A moment bootstrap for the Hubbard model on the square lattice of columnar dimers at n = 1

Spin-½ electrons move on an infinite two-dimensional lattice with sites A and B in each cell. Each cell's bonds, with the far end's cell offset in brackets, are of three types:
  α (dimers): A–B, with t = 1
  β (between dimers): B–A(1,0), with t = 0.5
  γ (between dimers): A–A(0,1), B–B(0,1), with t = 0.5
Each site has four bonds.

  H = −Σ_bonds t T_ij + Σ_sites (U/2) q_i²,

with T_ij = Σ_σ (c†_iσ c_jσ + h.c.) and q_i = n_i − 1. Here U = 3. There is n = 1 electron per site, and e is the ground-state energy per site. Which families of operators raise the lower bound on e most?

Bounds on e are rounded outwards (lower ones down, upper ones up). Gaps and percentages come from the rounded bounds.

For any operators O_a, the matrix ⟨O_a† O_b⟩ is positive semidefinite. The expectation values (moments) of a ground state averaged over the symmetries of H, particle–hole included, obey this. So the least energy of all symmetric moments that do, and that have the given density, is a lower bound, which a sum of squares certifies. Sites are named by position, so B10 is site B of cell (1,0). The equation of motion
  [c↑(A11), H] = −0.5 [c↑(B01) + c↑(A10) + c↑(A12)] + 3(n↓(A11) − ½) c↑(A11) − c↑(B11)
suggests which O to try.

Positive density matrices on single bonds, kept throughout, give e ≥ −1.8601. At that optimum the amplitudes g = ⟨c†_i↑ c_j↑⟩ around a site have Σg² = 4 × 0.4789² ≈ 0.917, above Pauli's limit ⟨n↑⟩(1 − ⟨n↑⟩) = 0.500 × 0.500 ≈ 0.250. Operators are taken from windows: those of radius 0 to 4, counted in bonds, around the site A00 hold 1, 5, 13, 25 and 41 sites. Taking as O every c_i and c†_i in the largest window gives −0.9830. That optimum has Σg² = 0.242² + 0.230² + 2 × 0.181² ≈ 0.177. The site is empty, spin up, spin down or doubly occupied with probabilities 0.031, 0.469, 0.469 and 0.031, for which Cauchy–Schwarz allows 0.469(√0.031 + √0.031)² ≈ 0.058, so no state has these moments. Adding b_iσ = (2n_i,−σ − 1)c_iσ gives −0.6638. With windows of radius 0, 1, 2, 3 and 4 this bound is −1.8601, −0.7707, −0.6818, −0.6670 and −0.6638.

Upper bounds come from trial states. Uncorrelated sites, filled at random so as to minimize just the on-site terms, have energy 0. A Hartree–Fock state in a doubled cell (local spins up to 0.36, hardly any net spin) gives e ≤ −0.4958. Separate strips holding 7/8 of the bonds, in matrix-product states of bond dimension 120, give e ≤ −0.5558. A gap is the distance from a lower bound to −0.5558, relative to the energy 0.5558 gained over the uncorrelated sites.

Each round now tries every remaining family and keeps the best. One-site operators fill the window of radius 2, and the others that of radius 1, which has 4 bonds. Here a pair i, j is a bond; a triple i, j, k is any three connected sites; l is two bonds from i; S is the spin. Adjoints and all spin components are included. The 3-site ρ is the density matrix of the sites A00 B00 A01, A00 B00 A10, B00 B01 A10 and A00 A01 A02. A ground state also has ⟨[H, O]⟩ = 0, which is tried for number-conserving O of low degree whose equation needs no new moments. Trials above a size limit were skipped. Each entry is the rise of the rounded lower bound, in percent of the distance 0.1080 from −0.6638 to the upper bound, and 0 stands for anything under 0.05.
family | new moments at first | round 1 | round 2 | round 3 | round 4 | round 5 | round 6
{n_i, n_i², S_i, c†_i c_j} | 81 | 0 | 0.1 | 0 | 0 | 0.1 | 0.1
{c_i c_i, c_i c_j} | 25 | 0 | 0 | 0 | 0 | 0 | 0.1
q_i c_j | 112 | 5.0 | 0.3 | 0.3 | 0.6 | 0.7 | 1.8
S_i c_j | 112 | 31.1 | kept | kept | kept | kept | kept
c†_i c_j c_j | 109 | 1.0 | 0.2 | 0.5 | 0.9 | kept | kept
S_i b_j | 112 | 9.4 | 2.9 | kept | kept | kept | kept
c†_i c_j c_k | 727 | 3.5 | 1.7 | 1.0 | 0.5 | 1.1 | kept
q_i q_j c_k | 452 | 0 | 0 | 0 | 0.2 | 0.2 | not tried
c_i c_j c_k | 33 | 0 | 0 | 0 | 0 | 0 | 0.1
c†_i c_l | 36 | 0 | 0 | 0 | 0 | 0 | 0
c_i c_l | 25 | 0 | 0 | 0 | 0 | 0 | 0
3-site ρ | 140 | 0 | 1.9 | 1.8 | kept | kept | kept
⟨[H, O]⟩ = 0 | 0 | 0 | 0.1 | 0.1 | 0.3 | 0.3 | 1.1
Once S_i c_j is in, the gain from 3-site ρ grows from 0% to 1.9%. Once c†_i c_j c_k is in, the gain from q_i c_j grows from 0.7% to 1.8%. Most of what S_i b_j offered in round 1 is also supplied by S_i c_j. Most of what q_i c_j offered in round 1 is also supplied by S_i c_j.

In the ladder each row adds to those above it. The last columns are some uncertified means at one optimum. Sums and limits use their unrounded values.
added | moments | largest matrix | seconds for this solve alone | lower bound | gap | q_i² | T_ij on α | T_ij on β | T_ij on γ | S_i·S_j on β | Σg² | its Cauchy–Schwarz limit
bonds only | 19 | 4 | <0.1 | −1.8601 | 235% | 0.356 | 1.916 | 1.916 | 1.916 | −0.483 | 0.917 | 0.229
c_i | 46 | 41 | <0.1 | −0.9830 | 77% | 0.062 | 0.966 | 0.922 | 0.725 | −0.687 | 0.177 | 0.058
b_i | 117 | 82 | <0.1 | −0.6638 | 19% | 0.192 | 1.197 | 0.575 | 0.418 | −0.337 | 0.132 | 0.155
S_i c_j | 229 | 90 | 0.1 | −0.6302 | 13% | 0.217 | 1.231 | 0.597 | 0.380 | −0.194 | 0.135 | 0.170
S_i b_j | 334 | 98 | 0.2 | −0.6271 | 13% | 0.219 | 1.232 | 0.592 | 0.382 | −0.172 | 0.135 | 0.171
3-site ρ | 437 | 98 | 0.3 | −0.6252 | 12% | 0.222 | 1.240 | 0.595 | 0.378 | −0.166 | 0.136 | 0.173
c†_i c_j c_j | 527 | 106 | 0.5 | −0.6242 | 12% | 0.222 | 1.239 | 0.594 | 0.379 | −0.161 | 0.136 | 0.173
c†_i c_j c_k | 1242 | 142 | 2 | −0.6230 | 12% | 0.223 | 1.230 | 0.604 | 0.384 | −0.161 | 0.136 | 0.173
q_i c_j | 1332 | 150 | 2 | −0.6211 | 12% | 0.223 | 1.227 | 0.603 | 0.382 | −0.162 | 0.135 | 0.173
all the others at once | 1898 | 168 | 4 | −0.6176 | 11% | 0.235 | 1.252 | 0.616 | 0.379 | −0.157 | 0.140 | 0.180
A spin with four neighbours has Σ_j S_i·S_j ≥ −1.5. In the row 'b_i', a site holds a spin with probability 0.808, which allows −1.212, yet the sum is −1.420. The later rows respect this to 0.01.

From the bound −0.6211 after round 6, leaving out c_i costs 0.1394; b_i costs 0.0361; S_i c_j costs 0.0210; S_i b_j costs 0.0024; c†_i c_j c_k costs 0.0023; c†_i c_j c_j costs 0.0021; q_i c_j costs 0.0019; 3-site ρ costs 0.0007.

The gap 0.0618 of the best bound splits among the terms of H by the difference of their uncertified means:
term | coefficient per site | mean in the bound | in the best trial state | part of the gap
q_i² | 1.5 | 0.2346 | 0.2053 | −0.044
T_ij on α bonds | −0.5 | 1.2522 | 1.4717 | −0.110
T_ij on β bonds | −0.25 | 0.6156 | 0.2893 | 0.082
T_ij on γ bonds | −0.5 | 0.3789 | 0.1111 | 0.134

Result: −0.6176 ≤ e ≤ −0.5558, a gap of 11%. The best mean-field energy found, −0.4958, is too high by 0.0600 to 0.1218.